A spin-4 Bose gas with collision energies 7, 6, 0, 7, 7: bounds for all particle numbers

N bosons of spin f = 4 share one spatial mode, so each has 9 states. With n_F the number of pairs of total spin F = 0, 2, 4, 6, 8,
H = 7 n₀ + 6 n₂ + 7 n₆ + 7 n₈.
Bound the ground-state energy E_N for every N, and the energy per pair e = lim 2E_N/N².

Bounds are rounded outwards (lower ones down, upper ones up). Pair fractions are rounded to sum to 1.

The energy per pair is linear in the fractions x_F of pairs with each F, and any condensate bounds it from above. In one Zeeman state the x_F are squared Clebsch–Gordan coefficients, and the energies are about 7 for |4⟩, 7 for |3⟩, 4.797 for |2⟩, 5.525 for |1⟩ and 5.723 for |0⟩. The lowest has x = (0, 0, 45/143, 14/55, 28/65). Among all superpositions of two Zeeman states, the following have the two lowest interior minima. The state √p |4⟩ + √(1 − p) |−2⟩ has 7 p² + (686/143) (1 − p)² + (2122/429) p(1 − p), which is at most 4.009 at p = 0.339. The state √p |2⟩ + √(1 − p) |−1⟩ has at most (686/143) p² + 5.5249 (1 − p)² + (8623/1001) p(1 − p), which is at most 4.657 at p = 0.713. Varying all 9 amplitudes gives e ≤ 3.971, with x ≈ (0, 0.0462, 0.4262, 0.2263, 0.3013).

For k = 1, …, 8, the rank-k multipole's square, N + 2 Σ R_k(F) n_F with the 6j symbol R_k(F) = 9{4 4 F; 4 4 k}, isn't negative. So G_k = Σ R_k(F) x_F ≥ −1/(N − 1), which tends to 0. Minimizing over the x_F under such conditions bounds e from below. Start from e ≥ 0 at x₄ = 1, and each time impose the violated one that gains most. Bounds come from the unrounded minima.
1. G₁ = (−20 x₀ − 17 x₂ − 10 x₄ + x₆ + 16 x₈)/20 is −0.5 there. Imposing G₁ ≥ 0 gives e ≥ 2.692, at x₄ = 8/13 and x₈ = 5/13. In its place, G₅ (which was −0.29) would give 2.411, G₄ (which was −0.23) would give 1.324 and G₂ (which was −0.15) would give 0.909.
2. G₅ = (−572 x₀ + 247 x₂ − 166 x₄ + 241 x₆ + 16 x₈)/572 is −0.168 there. Imposing G₅ ≥ 0 gives e ≥ 3.867, at x₄ = 64/143, x₆ = 16/55 and x₈ = 17/65. In its place, G₄ (which was −0.11) would give 3.446.
3. G₂ = (1540 x₀ + 883 x₂ − 230 x₄ − 791 x₆ + 784 x₈)/1540 is −0.0831 there. Imposing G₂ ≥ 0 gives e ≥ 3.970, at x₂ ≈ 0.046, x₄ ≈ 0.426, x₆ ≈ 0.226 and x₈ ≈ 0.302.
All 8 now hold. As Σ x_F = 1,
7 x₀ + 6 x₂ + 7 x₆ + 7 x₈ = 35767/9009 + (625/231) G₁ + (176/21) G₅ + (145/117) G₂ + (12890/1001) x₀,
so for every N, (35767/9009) N(N − 1) − (111044/9009) N ≤ 2E_N ≤ 3.971 N(N − 1).

Before rounding, the two sides agree within 10⁻⁵, so no condensate beats the best one found by more than that, while the mean over all pair states is 247/45. Unrounded, the best condensate has G₁ ≈ 0, G₂ ≈ 0, G₃ ≈ 0.23, G₄ ≈ 0.0047, G₅ ≈ 0, G₆ ≈ 0.18, G₇ ≈ 0.19, G₈ ≈ 0.067.

At finite N, the bounds on E_N are:
N | ≥ (same certificate) | ≥ (linear program at this N) | ≤ (diagonalization) | ≤ (condensate)
6 | 22.5 | 25.9 | 36.4 | 59.6
8 | 61.8 | 65.5 | 84.7 | 111.2
9 | 87.4 | 91.1 | 108.9 | 143.0
12 | 188.0 | 191.2 | 217.6 | 262.1
16 | 377.8 | 378.6 | 422.5 | 476.6